Bosons with three-body repulsion on the nbo net at fixed chemical potential: moment bootstrap

Each site of the infinite nbo net (the face and edge centres of a cubic lattice, with square-planar bonds) holds any number of bosons, n = b†b. A site has 4 neighbours.
H = −Σ_⟨ij⟩ (b_i†b_j + h.c.) + (3/2) Σ n_i(n_i − 1) + ¼ Σ n_i(n_i − 1)(n_i − 2) − (5/2) Σ n_i.
Bound e, the lowest energy per site over all particle numbers.

Bounds and proved ranges are rounded outwards (lower ends down, upper ends up). Gaps come from the rounded bounds.

For a first lower bound, dropping (b_i − b_j)†(b_i − b_j) ≥ 0 from every bond leaves (3/2)n(n − 1) + ¼n(n − 1)(n − 2) − (13/2)n on each site. For n = 0, 1, 2, … this convex function starts 0, −13/2, −10, −9, −2, so e ≥ −10.

Trial states give the upper bounds −7.268 from a mean-field product with ⟨n⟩ = 1.99 and |⟨b⟩| = 1.33; −7.308 from a product of clusters of 4 sites.

The bootstrap works with the moments of a large periodic lattice's ground state, which stays a ground state when averaged over the space group, complex conjugation and the global phase. Let 1 be a neighbour of site 0, and average over the choices. Then
e = −(5/2)⟨n⟩ + (3/2)⟨b†²b²⟩ + ¼⟨b†³b³⟩ − 4⟨b₀†b₁⟩.
Minimizing this under constraints that the ground state obeys gives a lower bound. For any operators O, the matrix ⟨O†O′⟩ is positive (positivity), and ⟨[H, O]⟩ = 0 (stationarity). As no O can lower the energy, the matrix G(O, O′) = ½⟨O†[H, O′] + O′†[H, O]⟩ is positive too (stability). For example,
G(b, b) = (5/2)⟨n⟩ − 3⟨b†²b²⟩ − ¾⟨b†³b³⟩ + 4⟨b₀†b₁⟩
G(b†, b†) = −5/2 + (7/2)⟨n⟩ + (21/4)⟨b†²b²⟩ + ¾⟨b†³b³⟩ − 4⟨b₀†b₁⟩
G(n, n) = 4⟨b₀†b₁⟩
G(b², b²) = 2⟨b†²b²⟩ − (15/2)⟨b†³b³⟩ − (3/2)⟨b†⁴b⁴⟩ + 8⟨b₀†²b₀b₁⟩
G(b†b², b†b²) = −½⟨b†²b²⟩ − (19/2)⟨b†³b³⟩ − (27/4)⟨b†⁴b⁴⟩ − ¾⟨b†⁵b⁵⟩ + 8⟨b₀†²b₀b₁⟩ + 4⟨b₀†³b₀²b₁⟩
G(b†², b†²) = −4 + 37⟨n⟩ + 61⟨b†²b²⟩ + (39/2)⟨b†³b³⟩ + (3/2)⟨b†⁴b⁴⟩ − 16⟨b₀†b₁⟩ − 8⟨b₀†²b₀b₁⟩
G(b, b†b²) = −½⟨b†²b²⟩ − (9/2)⟨b†³b³⟩ − ¾⟨b†⁴b⁴⟩ + 4⟨b₀†²b₀b₁⟩

The first rung is positivity for the operators 1, b₀², b₀³, and b, b† and n on site 0 and its 4 neighbours. Later rungs add stationarity and stability, which grow with the moments in use, and these groups of operators with their adjoints (not counting any that the first rung has):
hops (8 operators): b_i†b_j, n_j on bonds at site 0
far (24 operators): b within two steps
two-step (36 operators): b_i†b_k for two-step paths that contain site 0
cubics (42 operators): b_i, n_i b_i, n_i b_j, b_i†b_j² on the hops' bonds
pairs (17 operators): b_i², b_i b_j there
quartics (25 operators): b_i†²b_i², b_i†²b_i b_j, n_i n_j there
integers: ⟨O†(n₀ − m)(n₀ − m − 1)O′⟩ is positive, for m = 0…3 and O of degree 2 or less
Each dual certificate is checked in interval arithmetic. Its residual is controlled by a priori bounds ⟨b†ᵏbᵏ⟩ ≤ 3.2, 6.9, 14, 26, … for k = 1, 2, …, which follow from G(bᵏ, bᵏ) ≥ 0.

Each row keeps the earlier constraints. Where there was a choice, the first column shows the gap that each candidate would leave, and the best was taken. Gaps to −7.308 are relative to the size of the best trial state's hopping energy, which is 7.13.
gap if added | added | moments | largest matrix | e ≥ | gap | seconds (other candidates excluded)
– | first rung | 9 | 6 | −10.667 | 47% | 0.03
– | stationarity and stability | 18 | 6 | −10.667 | 47% | 0.03
hops 21%, far 47%, two-step 29%, cubics 10%, pairs 47%, quartics 39%, integers 38% | cubics | 59 | 26 | −8.032 | 10% | 0.05
hops 5.4%, far 9.6%, two-step 4.8%, pairs 10%, quartics 6.4%, integers 10% | two-step | 103 | 42 | −7.648 | 4.8% | 0.1
hops 4.2%, far 3.8%, pairs 4.4%, quartics 4.4%, integers 4.8% | far | 143 | 42 | −7.581 | 3.8% | 0.2
hops 3.3%, pairs 3.6%, quartics 3.5%, integers 3.8% | hops | 158 | 50 | −7.540 | 3.3% | 0.2
pairs 3.3%, quartics 3.2%, integers 3.3% | quartics | 340 | 75 | −7.536 | 3.2% | 0.6
pairs 3.1%, integers 3.2% | pairs | 348 | 75 | −7.531 | 3.1% | 0.6
– | integers | 360 | 75 | −7.531 | 3.1% | 0.9
The last rung has 18 stationarity equations. Its gap is 4.5% without two-step, 4.2% without cubics, 3.9% without far, 3.5% without hops, 3.3% without stability, 3.3% without quartics, 3.2% without pairs, 3.2% without stationarity and still 3.1% without integers.

Some optimal moments of the first and last rungs follow. They are uncertified, and quantities at an optimum use their unrounded values. Extremizing a moment on the last rung, with the energy held below the best trial state's, proves a range for it. A dash marks a first-rung moment that isn't in e.
moment | first rung | last rung | proved range
⟨n⟩ | 2.67 | 2.02 | 1.79 to 2.15
⟨b†²b²⟩ | 4.44 | 2.81 | 2.10 to 3.22
⟨b₀†b₁⟩ | 2.67 | 1.82 | 1.58 to 1.92
⟨n₀n₁⟩ | – | 3.97 | 3.09 to 4.50
⟨b†³b³⟩ | 0.00 | 2.36 | 1.43 to 3.32
The bounds leave open whether the density is exactly 2. In all, −7.531 ≤ e ≤ −7.308. Fitted to the last rung's moments, the operator A ≈ b₀ + 0.37n₀b₀ − 0.5 Σ_j b_j + 0.067n₀ Σ_j b_j − 0.022 Σ_j n_j b_j has ⟨A†A⟩ = 0.000019 before rounding, against 2.0 for its first term alone, so its square is a nearly tight constraint.

With stationarity, stability, cubics, two-step and far added, at other chemical potentials:
coefficient of Σ n | e ≥ | trial state's e | ⟨n⟩
−1 | −4.80 | −4.56 | 1.37 to 1.91
−7/4 | −6.13 | −5.87 | 1.54 to 2.10
−13/4 | −9.17 | −8.86 | 1.86 to 2.43
−4 | −10.86 | −10.54 | 2.00 to 2.58